Gap of a frustration-free condensate with 3 modes

N bosons with annihilators a, b, c have the Hamiltonian H/N, where H = B₁†B₁ + 3B₂†B₂ + 2B₃†B₃ + 2B₄†B₄ and
B₁ = a² − ac
B₂ = ab − bc
B₃ = ac − c²
B₄ = b² − bc
Bound the least nonzero level Δ as N → ∞.

All bounds are rounded outwards (lower ones down, upper ones up). The percentage width comes from the printed bounds.

H is a sum of positive terms hᵢⱼ, one for each pair of particles. On monomials in the creation operators it acts by differentiation, and is an integer matrix. Two particles: H = [[2,−1,0], [−2,3,−4], [0,−2,4]] on a²,ac,c²; H = [[3,0,−3], [0,4,−2], [−3,−4,5]] on ab,b²,bc. So a pair term has norm at most 8.45.

Upper bounds. A condensate φ on which every B vanishes has zero energy. Move one boson to an eigenvector of the weighted sum of ∇B∇Bᵀ/|φ|². That state is an eigenstate of H/N up to an error of order 1/√N, so each nonzero eigenvalue x is at least Δ. For example, by amplitudes a:b:c,
1:0:1 has [[3,0,−3], [0,2,0], [−3,0,3]]/2, x(x − 1)(x − 3) = 0, so Δ ≤ 1.
1:1:1 has [[6,0,−6], [0,2,−2], [−6,−2,8]]/3, x(3x² − 16x + 12) = 0, so Δ ≤ (8 − 2√7)/3 ≤ 0.9029.

Lower bounds. H² sums products of pair terms that coincide (≥ 0), share one particle (T) or are disjoint (R ≥ 0). If T + tR ≥ κH for n particles and some fixed t, averaging over the n-subsets of N particles gives T + tR(n − 3)/(N − 3) ≥ κH(N − 2)/(n − 2). For large N the left side is at most H², so Δ ≥ κ/(n − 2). For n = 3, κ is the least generalized eigenvalue away from the zero mode. On the classes of connected states on which H acts:
a³,a²c,ac²,c³: H = [[6,−2,0,0], [−6,8,−6,0], [0,−6,10,−12], [0,0,−4,12]], T = [[30,−18,8,0], [−54,68,−70,60], [24,−70,122,−180], [0,20,−60,120]], 3κ³ − 66κ² + 399κ − 640 = 0, κ = 2.566
a²b,ab²,abc,b³,b²c,bc²: H = [[8,0,−4,0,0,0], [0,10,−2,0,−6,0], [−8,−4,11,0,0,−10], [0,0,0,12,−4,0], [0,−6,0,−12,14,−4], [0,0,−5,0,−4,14]], T = [[54,4,−47,0,0,36], [4,84,−24,36,−96,44], [−94,−48,132,0,52,−174], [0,12,0,120,−68,16], [0,−96,26,−204,188,−76], [36,44,−87,48,−76,154]], 92κ⁵ − 3585κ⁴ + 48456κ³ − 265216κ² + 481822κ + 62684 = 0, κ = −0.1218
That proves nothing.
For n = 4, t = 1, κ is the least generalized eigenvalue away from the zero mode. On the classes of connected states on which H acts:
a⁴,a³c,a²c²,ac³,c⁴: H = [[12,−3,0,0,0], [−12,15,−8,0,0], [0,−12,18,−15,0], [0,0,−10,21,−24], [0,0,0,−6,24]], T + R = [[144,−66,20,0,0], [−264,282,−216,108,0], [120,−324,464,−486,336], [0,108,−324,606,−912], [0,0,56,−228,576]], 10κ⁴ − 711κ³ + 16872κ² − 154668κ + 444496 = 0, κ = 5.325
the 10 states connected to a³b: κ = −0.1122
That proves nothing.

Lower bounds on Δ as n grows. Knabe's version uses only the n-particle gap ε and the pair term's norm, and the other columns are κ/(n − 2):
n | largest matrix | gap ε of H ≥ | Knabe (ε − 8.45)/(n − 2) | t = 0 | t = 1 | t = 100 | seconds
3 | 6 | 4.193 | none | fails (≈ −0.12) | fails (≈ −0.12) | fails (≈ −0.12) | 0.01
4 | 10 | 4.57 | none | fails (≈ −0.075) | fails (≈ −0.056) | 0.0235 | 0.02
5 | 15 | 4.869 | none | fails (≈ −0.044) | fails (≈ −0.0066) | 0.145 | 0.02
7 | 28 | 5.453 | none | fails (≈ −0.0069) | 0.0689 | 0.348 | 0.03
10 | 55 | 6.508 | none | 0.0231 | 0.156 | 0.574 | 0.05
15 | 120 | 8.934 | 0.0372 | 0.0475 | 0.274 | 0.788 | 0.09
25 | 325 | 16.24 | 0.338 | 0.0676 | 0.471 | 0.8941 | 0.8

So 0.8941 ≤ Δ ≤ 0.9029, a width of 0.97% of the upper bound. A worst state (uncertified) at n = 25, t = 100 has mean composition 34:33:33%, against 33:33:33% (100% in all before rounding) for the best condensate above.